The quadrupole moment Θ_xx of 1,2,3-triazine from density matrices under an energy cap

1,2,3-Triazine, C₃H₃N₃, is the planar ring N–N–N–CH–CH–CH, numbered 1 to 6 in that order. The ring atoms lie on a circle in the yz plane, with z pointing from its centre to N2 and numbers increasing from +z towards +y, and outside bonds are radial. Its bonds, and their symmetric copies, are N1–N2 = 1.32, N3–C4 = 1.33, C4–C5 = 1.39 and C–H = 1.09 Å. Ĥ is the Coulomb Hamiltonian of 6 π electrons (36 more are frozen) in 6 orbitals: π₁² π₂² π₃² of Hartree–Fock (RHF) in cc-pVDZ, and the 3 virtual π combinations closest to the STO-3G space. Its rounded integrals define a finite-basis problem, not the continuum one. Energies are in mEh, with totals counted from E(RHF) = −278.631 Eh. The Fock levels are π₁ −613 (27% on N2), π₂ −435 (30% each on N1 and N3), π₃ −414 (41% on C5), π₄ 152 (38% on N2), π₅ 172 (30% each on C4 and C6) and π₆ 396 (22% on C5). Percentages are uncertified weights of orbitals on atoms and, below, of vectors in excitations i → a of the RHF determinant (only the largest are listed).

ψ is the lowest of 95 ¹A₁ states (in C₂v), and A is the quadrupole moment Θ_xx, ½Σq(3x² − r²) over all charges q, about the centre of nuclear charge (in ea₀²). Operators are projected on these states. Enclose ⟨A⟩ in ψ by semidefinite programs over the 204 elements of the one- and two-electron density matrices, given the electron number N, the spin S and an upper bound U on the energy. Bounds are rounded outwards. Widths are taken from the printed bounds; other table entries, intermediate steps and diagnostics use unrounded values.

The one-electron matrix of A has the rounded eigenvalues 1.157, 1.838, 1.947, 2.644, 2.706, 2.968, and the nuclei and frozen electrons add −10.371. Filling the unrounded ones from either end with 3 pairs gives A₋ = −0.49 ≤ A ≤ A₊ = 6.27. Shell by shell, RHF gives −10.371 (nuclei and frozen electrons) + 2×1.464 (π₁) + 2×1.889 (π₂) + 2×1.661 (π₃) ≈ −0.34. Every state has ⟨O†O⟩ ≥ 0 for O ~ aa (D), a†a† (Q) and a†a (G), and ⟨O†O + OO†⟩ ≥ 0 for aaa (T1) and a†aa (T2). For O ~ a†a that keep its spin and spatial symmetry, the eigenstate ψ also obeys 7 Brillouin equations ⟨[Ĥ, O]⟩ = 0 (B) and, being the lowest, stability, ⟨[O†, [Ĥ, O]]⟩ ≥ 0 (St). So ⟨A⟩ lies between the extremes of A over all density matrices that pass these tests and have ⟨Ĥ⟩ ≤ U; no gap is needed. With U = −82.89, from full CI, verified dual solutions give these intervals, whose widths are in units of 0.213, the distance from RHF's −0.341 to the uncertified true −0.128:
conditions | largest block | seconds | energy ≥ | ⟨A⟩ | width
D and occupations ≤ 2 | 13 | 0.062 | −1146 | [−0.49, 4.65] | 24
DQ | 13 | 0.077 | −399 | [−0.41, 3.30] | 17
DQG | 20 | 0.12 | −97 | [−0.28, 0.15] | 2.0
DQG + B | 20 | 0.13 | −97 | [−0.25, 0.14] | 1.8
DQG + T1 + T2 | 112 | 1.5 | −83.41 | [−0.164, −0.083] | 0.38
DQG + T1 + T2 + B | 112 | 1.4 | −83.41 | [−0.159, −0.087] | 0.34

B removes 9.3% of the DQG width. It cannot raise the energy bound, since the relaxed set is closed under orbital rotations. T1 and T2 take the distance from that bound to U from 14.11 to 0.52, for which a square-root law predicts a width of 0.43×√(0.52/14.11) ≈ 0.083; it is 0.081. Keeping occupations between 0 and 2, DQG + B gives [−0.27, 0.21] without D, [−0.26, 0.18] without Q and [−0.34, 3.30] without G.

On states of this N and S, with the squares O†O sorted by O's spin, the DQG certificates read, with rounded multipliers, A + 0.28 ⪰ 0.00558(U − Ĥ) + squares, whose mean in ψ includes 44% from triplet G, 29% from singlet G and 9.6% from singlet Q; and 0.15 − A ⪰ 0.00980(U − Ĥ) + squares, whose mean in ψ includes 34% from singlet G, 27% from triplet G and 20% from singlet D. DQG's extreme one-electron density matrices (uncertified) differ most in:
element | of A | at the minimum | in ψ | at the maximum
π₄ | 2.723 | 0.053 | 0.105 | 0.209
π₃ | 1.661 | 1.953 | 1.905 | 1.800
π₂–π₅ | 0.204 | −0.102 | −0.027 | 0.020
π₅ | 2.655 | 0.053 | 0.089 | 0.173
The minimum has |⟨[Ĥ, O]⟩| = 110 for the rotation of π₂ into π₅, and a violated doublet T2 condition, led by a†(π₅) a(π₆) a(π₂). The maximum has |⟨[Ĥ, O]⟩| = 72 for the rotation of π₂ into π₅, and a violated doublet T2 condition, led by a†(π₄) a(π₆) a(π₂).

Looser caps give these intervals, beside the extremes over genuine states under the same cap:
cap U | all ¹A₁ states (uncertified) | DQG | DQG + B | DQG + B + St
none | – | [−0.49, 6.27] | [−0.35, 6.06] | [−0.35, 3.36]
0 (RHF) | [−0.45, 0.56] | [−0.46, 0.67] | [−0.35, 0.64] | [−0.35, 0.64]
−77.2 (CISD) | [−0.25, 0.02] | [−0.31, 0.20] | [−0.28, 0.18] | [−0.28, 0.18]
−82.89 (full CI) | [−0.134, −0.123] | [−0.28, 0.15] | [−0.25, 0.14] | [−0.25, 0.14]

With no cap, B and St leave 55% of DQG's interval, and B alone 95%. The RHF value, −0.3406, is first excluded by DQG, and DQG + T1 + T2 + B proves that correlation in this space raises ⟨A⟩ by 0.181 to 0.254 ea₀². ⟨A⟩ is negative, as DQG + T1 + T2 is the first to prove.